A static Holstein distortion of the Hubbard model on a branched chain with eight sites per cell at n = 1

Spin-½ electrons move on an infinite one-dimensional lattice with sites A, B, C, D, E, F, G and L in each cell. Each cell's bonds, with the far end's cell offset in brackets, are of four types:
  α: A–C, E–G
  β: A–D, E–L
  γ: B–D, F–L
  δ: D–L, L–D(1)
Coordination numbers are 2 for A and E, 1 for B, C, F and G, and 4 for D and L.

  H = −Σ_bonds t T_ij + Σ_sites (U/2) q_i²,

with T_ij = Σ_σ (c†_iσ c_jσ + h.c.) and q_i = n_i − 1. Here t = 1 and U = 4. There is n = 1 electron per site, and e is the ground-state energy per site. A static distortion adds u n_i to H on C, and subtracts it on G, at an elastic cost Ku² per site, with |u| ≤ 4. For which K does the minimum of Φ = e(u) + Ku² provably lie at u ≠ 0, and where?

Bounds on e, Φ and |u| are rounded outwards (lower ones down, upper ones up), and the limits on K down. Gaps come from the printed numbers.

Lower bounds come from Anderson's argument. In a symmetry-averaged state equivalent terms have equal means, so one cell of H − μ Σ q_i has the same mean as any cluster operator h with the same total coefficient for each type of term. That mean is at least the lowest level of h over all particle numbers, or the sum of these if several clusters share h. The equivalent sites are A ~ E, B ~ F, C ~ G and D ~ L. At u ≠ 0 only the symmetries that keep the distortion count, so some types split. The coefficients are optimized on the sites A0 B0 C0 D0 L0 (I) and D0 E0 F0 G0 L0 (II), and then on A0 B0 C0 D0 E0 G0 L0 and B0 D0 E0 F0 G0 L0 D1, there with T_ij and S_i·S_j allowed on further pairs (S_i the spin at i), in 7 s a point. Sites are named by position, so B1 is site B of cell 1. Upper bounds are from matrix-product states of bond dimension up to 56. The gap between the two is given relative to the energy 0.556 that the undistorted trial state gains over uncorrelated sites, filled at random so as to minimize just the on-site terms. At u = 0 these have energy 0.

At u = 0, with sites numbered from 1 as listed, the coefficients on five sites round to
  h on I = −1.1 T_13 − 1.1 T_14 − 1.1 T_24 − 1.1 T_45 + 2.2 q_1² + 2.2 q_2² + 2.19 q_3² + 2.58 q_4² − 0.38 q_5².
  h on II = −0.9 T_24 − 0.9 T_25 − 0.9 T_35 − 0.9 T_15 + 1.8 q_2² + 1.8 q_3² + 1.81 q_4² − 0.31 q_1² + 2.11 q_5².
With 0, 1, 2, … electrons the lowest levels are about 8.79, 4.54, 1.09, −1.22, −2.87, −2.990, −2.87, −1.22, 1.09, 4.54, 8.79 on I; 7.21, 3.73, 0.90, −0.99, −2.35, −2.443, −2.35, −0.99, 0.90, 3.73, 7.21 on II. The proved minima give e ≥ [−2.9896 − 2.4432]/8 ≥ −0.680.

At u = 2, the coefficients on five sites, at μ = 0, round to
  h on I = −T_13 − T_14 − T_24 − T_45 + 2 q_1² + 2 q_2² + 2 q_3² + 1.92 q_4² + 0.08 q_5² + 2 q_3 + 0.33 q_4 + 0.33 q_5.
  h on II = −T_15 − T_24 − T_25 − T_35 + 0.08 q_1² + 2 q_2² + 2 q_3² + 2 q_4² + 1.92 q_5² − 2 q_4 − 0.33 q_1 − 0.33 q_5.
The levels are about 5.34, 1.91, −0.84, −2.37, −2.889, −2.890, −2.21, −0.27, 2.38, 6.14, 10.66 on I; 10.66, 6.14, 2.38, −0.27, −2.21, −2.890, −2.889, −2.37, −0.84, 1.91, 5.34 on II. The proved minima give e ≥ [−2.8904 − 2.8904]/8 ≥ −0.723.

The table's other lower bounds, including all those on 7 sites, come from separate certificates that are not shown. Unless stated otherwise, what follows uses the better lower bound in each row.
u | lower bound, 5 sites | lower bound, 7 sites | upper bound | gap
0 | −0.680 | −0.578 | −0.556 | 4.0%
0.25 | −0.680 | −0.604 | – | –
0.5 | −0.682 | −0.605 | −0.559 | 8.3%
1 | −0.689 | −0.613 | −0.566 | 8.5%
1.5 | −0.703 | −0.626 | −0.578 | 8.6%
2 | −0.723 | −0.648 | −0.598 | 9.0%
2.5 | −0.754 | −0.684 | −0.629 | 9.9%
3 | −0.827 | −0.762 | −0.715 | 8.5%
4 | −1.051 | −0.987 | – | –

The lattice distorts if some trial state has Φ below the lower bound at u = 0:
  u = 0.5: −0.559 is too high
  u = 1: −0.566 is too high
  u = 1.5: −0.578 is too high
  u = 2: (−0.578 + 0.598)/2² proves it for K < 0.005
  u = 2.5: (−0.578 + 0.629)/2.5² proves it for K < 0.008
  u = 3: (−0.578 + 0.715)/3² proves it for K < 0.015
So u ≠ 0 for every K < 0.015. The bound from five sites would reach K < 0.003. If the trial energy at u = 0 were exact, the limit would be 0.017.

A symmetry reverses u, and e is concave in u since H is linear in it. So between grid points e lies above the chords of the lower bounds. At K = 0.012 the best trial state has Φ ≤ −0.715 + 0.012 × 3² ≤ −0.607.
range of u | slope of the chord | Φ is at least | verdict
0 to 0.25 | −0.104 | −0.604 | excluded
0.25 to 0.5 | −0.004 | −0.604 | excluded
0.5 to 1 | −0.016 | −0.603 | excluded
1 to 1.5 | −0.026 | −0.602 | excluded
1.5 to 2 | −0.044 | −0.601 | excluded
2 to 2.5 | −0.072 | −0.609 | possible
2.5 to 3 | −0.156 | −0.654 | possible
3 to 4 | −0.225 | −0.795 | possible
Solving for the crossings, and rounding outwards, leaves 2.35 ≤ |u| ≤ 4.

At K = 0.0084, u = 3 gives Φ ≤ −0.639, which leaves 2.56 ≤ |u| ≤ 4. At K = 0.02, u = 0 gives Φ ≤ −0.556, which leaves every u. At K = 0.08, u = 0 gives Φ ≤ −0.556, which leaves |u| ≤ 0.83.